The best shape of cluster for the t–Jz model on the square lattice with diagonal bonds at n = 7/8

Spin-½ electrons move on an infinite two-dimensional lattice, and the operators c are projected so that no site is doubly occupied. The bond vectors, in the lattice basis, are of two types:
  α (sides): (1,0), (0,1), with t = 1, Jz = 1
  β (diagonals): (1,1), (1,−1), with t = −0.2, Jz = 0.04
Each site has eight bonds.

  H = Σ_bonds [−t T_ij + Jz(Sᶻ_i Sᶻ_j − (1/4) n_i n_j)],

with T_ij = Σ_σ (c†_iσ c_jσ + h.c.), n_i = n_i↑ + n_i↓ and S_i the spin at i. There are n = 7/8 electrons per site, with any magnetization, and e is the ground-state energy per site.

Which of these clusters of seven sites gives the highest lower bound on e? Sites are named by position, so 10 is the site at (1,0).
  (a) 03 04 10 12 21 30 32
  (b) 02 03 10 11 21 22 33
  (c) 02 03 10 11 12 22 32
  (d) 00 01 02 10 11 22 31
  (e) 02 10 11 12 13 21 32
  (f) 00 01 02 11 20 21 22
  (g) 00 01 02 10 11 12 20
  (h) 00 01 02 10 11 12 21
  (i) 01 02 10 11 12 20 21

Bounds are rounded outwards (lower ones down, upper ones up). Gaps come from the printed numbers.

Averaging a ground state over the lattice's symmetries keeps its energy and gives equivalent terms equal means. So if a cluster operator h has the same total coefficient, for each type of term, as one cell of H − μ Σ n_i, then e − 0.875μ = ⟨h⟩, which is at least the lowest level λ of h over all sectors of particle number and Sᶻ. Each bound has its own best μ, and a cluster's means refer to a mixture of the lowest states of h with the right density. A cell has two α bonds and two β bonds, so with the sites numbered as listed, equal weights are:
cluster | bonds | shape | weight of a bond (α, β) | of a site
(a) | α 12, β 14 35 45 56 57 | tree | 2, 2/5 | 1/7
(b) | α 12 34 45 56, β 14 35 46 67 | two triangles, three dangling sites | 1/2, 1/2 | 1/7
(c) | α 12 15 34 45 56 67, β 14 25 46 | three triangles, two dangling sites | 1/3, 2/3 | 1/7
(d) | α 12 14 23 25 45, β 15 24 35 56 67 | five triangles, two dangling sites | 2/5, 2/5 | 1/7
(e) | α 14 23 34 36 45, β 13 15 26 46 67 | four triangles, one dangling site | 2/5, 2/5 | 1/7
(f) | α 12 23 24 46 56 67, β 14 34 45 47 | four triangles | 1/3, 1/2 | 1/7
(g) | α 12 14 23 25 36 45 47 56, β 15 24 26 35 57 | nine triangles | 1/4, 2/5 | 1/7
(h) | α 12 14 23 25 36 45 56 57, β 15 24 26 35 47 67 | ten triangles | 1/4, 1/3 | 1/7
(i) | α 12 14 25 34 36 45 47 67, β 13 15 24 37 46 57 | ten triangles | 1/4, 1/3 | 1/7

Upper bounds come from trial states. Uncorrelated sites, filled at random, have energy −637/1600. A Fermi sea with one fixed spin direction on each site (a net spin of 0.25 per site) gives e ≤ −0.9355. Separate strips holding 13/16 of the bonds, in matrix-product states of bond dimension 120, give e ≤ −0.9911. A gap is the distance from a lower bound to −0.9911, relative to the energy −637/1600 + 0.9911 ≈ 0.5930 gained over the uncorrelated sites.

Each bound is at its best μ. N lists the particle numbers in one optimal mixture, with uncertified probabilities.
cluster | equal weights | optimized weights | gap | N | seconds
(a) | −1.9143 | −1.3724 | 64% | 6 (0.875), 7 (0.125) | 0.8
(b) | −1.3969 | −1.2856 | 50% | 6 (0.875), 7 (0.125) | 1
(c) | −1.2934 | −1.2301 | 40% | 6 (0.875), 7 (0.125) | 0.8
(d) | −1.3387 | −1.2262 | 40% | 6 (0.875), 7 (0.125) | 2
(e) | −1.2916 | −1.2233 | 39% | 6 (0.875), 7 (0.125) | 1
(f) | −1.2720 | −1.2374 | 42% | 6 (0.875), 7 (0.125) | 0.4
(g) | −1.2204 | −1.1845 | 33% | 6 (0.875), 7 (0.125) | 1
(h) | −1.2089 | −1.1670 | 30% | 6 (0.875), 7 (0.125) | 0.7
(i) | −1.2314 | −1.1675 | 30% | 6 (0.875), 7 (0.125) | 0.5

Cluster (h) is best either way. Reweighting helps (a) most, by 0.5419.

The weights of (a), at μ = 2.66, round to
  h = −2 T_12 + 0.09 T_14 + 0.18(T_35 + T_56 + T_57)/3 + 0.13 T_45 + 2 Sᶻ_1 Sᶻ_2 + 0.08(Sᶻ_3 Sᶻ_5 + Sᶻ_5 Sᶻ_6 + Sᶻ_5 Sᶻ_7)/3 − 0.5 n_1 n_2 + 0.26(n_3 n_5 + n_5 n_6 + n_5 n_7)/3 − 0.28 n_4 n_5 − 1.08 n_1 − 0.99 n_2 − 0.39(n_3 + n_6 + n_7)/3 + 0.07 n_4 − 0.27 n_5.
With 0, 1, 2, … electrons the lowest levels are about 0.00, −3.04, −3.39, −3.57, −3.64, −3.688, −3.701, −3.700. The proved minimum gives e ≥ −3.7010 + 2.66 × 0.875 = −1.3735. A separate certificate, not shown, has less rounded coefficients, and its own minimum over all particle numbers gives −1.3724.

For (h), at μ = 1.34, h is the sum over rows of the coefficient times the average of the operators.
operators | equal share | mean at equal shares (uncertified) | optimized coefficient, rounded
T_ij on α bonds, total −2:
  T_12, T_23 | 1/4 | 0.22 | −0.22
  T_14, T_36 | 1/4 | 0.21 | −0.13
  T_25 | 1/8 | 0.30 | −0.41
  T_45, T_56 | 1/4 | 0.28 | −0.82
  T_57 | 1/8 | 0.28 | −0.42
T_ij on β bonds, total 0.4:
  T_15, T_35 | 1/3 | −0.22 | 0.39
  T_24, T_26 | 1/3 | −0.24 | 0.01
  T_47, T_67 | 1/3 | −0.21 | 0
Sᶻ_i Sᶻ_j on α bonds, total 2:
  Sᶻ_1 Sᶻ_2, Sᶻ_2 Sᶻ_3 | 1/4 | −0.14 | 0.15
  Sᶻ_1 Sᶻ_4, Sᶻ_3 Sᶻ_6 | 1/4 | −0.17 | 0.11
  Sᶻ_2 Sᶻ_5 | 1/8 | −0.08 | 0.48
  Sᶻ_4 Sᶻ_5, Sᶻ_5 Sᶻ_6 | 1/4 | −0.08 | 0.85
  Sᶻ_5 Sᶻ_7 | 1/8 | −0.13 | 0.41
n_i n_j on α bonds, total −0.5:
  n_1 n_2, n_2 n_3 | 1/4 | 0.77 | 0.17
  n_1 n_4, n_3 n_6 | 1/4 | 0.79 | −0.03
  n_2 n_5 | 1/8 | 0.66 | −0.26
  n_4 n_5, n_5 n_6 | 1/4 | 0.68 | −0.22
  n_5 n_7 | 1/8 | 0.69 | −0.16
Sᶻ_i Sᶻ_j on β bonds, total 0.08:
  Sᶻ_1 Sᶻ_5, Sᶻ_3 Sᶻ_5 | 1/3 | 0.07 | −0.04
  Sᶻ_2 Sᶻ_4, Sᶻ_2 Sᶻ_6 | 1/3 | 0.08 | 0.1
  Sᶻ_4 Sᶻ_7, Sᶻ_6 Sᶻ_7 | 1/3 | 0.01 | 0.02
n_i n_j on β bonds, total −0.02:
  n_1 n_5, n_3 n_5 | 1/3 | 0.71 | −0.32
  n_2 n_4, n_2 n_6 | 1/3 | 0.73 | 0.1
  n_4 n_7, n_6 n_7 | 1/3 | 0.77 | 0.2
n_i, total −1.34:
  n_1, n_3 | 2/7 | 0.91 | −0.1
  n_2 | 1/7 | 0.86 | −0.29
  n_4, n_6 | 2/7 | 0.88 | −0.38
  n_5 | 1/7 | 0.81 | −0.39
  n_7 | 1/7 | 0.89 | −0.18
The levels are about 0.00, −1.14, −1.71, −2.02, −2.19, −2.29, −2.341, −2.340. The proved minimum gives e ≥ −2.3414 + 1.34 × 0.875 = −1.1689. A separate certificate with less rounded coefficients gives −1.1670. Equal weights let ⟨n_1 n_4⟩ exceed ⟨n_2 n_5⟩ by 0.13, and the optimum brings both to about 0.75.

The gap 0.1759 of (h) splits among the terms of H by the difference of their uncertified means:
term | coefficient per site | mean in the bound | in the best trial state | part of the gap
T_ij on α bonds | −2 | 0.221 | 0.161 | 0.120
T_ij on β bonds | 0.4 | −0.214 | −0.053 | 0.064
Sᶻ_i Sᶻ_j on α bonds | 2 | −0.128 | −0.129 | −0.002
n_i n_j on α bonds | −0.5 | 0.750 | 0.760 | −0.005
Sᶻ_i Sᶻ_j on β bonds | 0.08 | 0.086 | 0.079 | −0.001
n_i n_j on β bonds | −0.02 | 0.750 | 0.763 | −0.0003

Two shapes can share H, each adding its own λ. Pairing (h) with (a), (b), (c), (d), (e), (f), (g) or (i) gains nothing at this precision.

Result: −1.1670 ≤ e ≤ −0.9911, a gap of 30%. The lower bound comes from the separate certificate for cluster (h). The best mean-field energy found, −0.9355, is too high by 0.0556 to 0.2315.

With Jz tripled, the optimized bounds become (a) −2.9213, (b) −2.7789, (c) −2.6761, (d) −2.6422, (e) −2.6688, (f) −2.6801, (g) −2.6357, (h) −2.6355 and (i) −2.6357, so the lead is unchanged.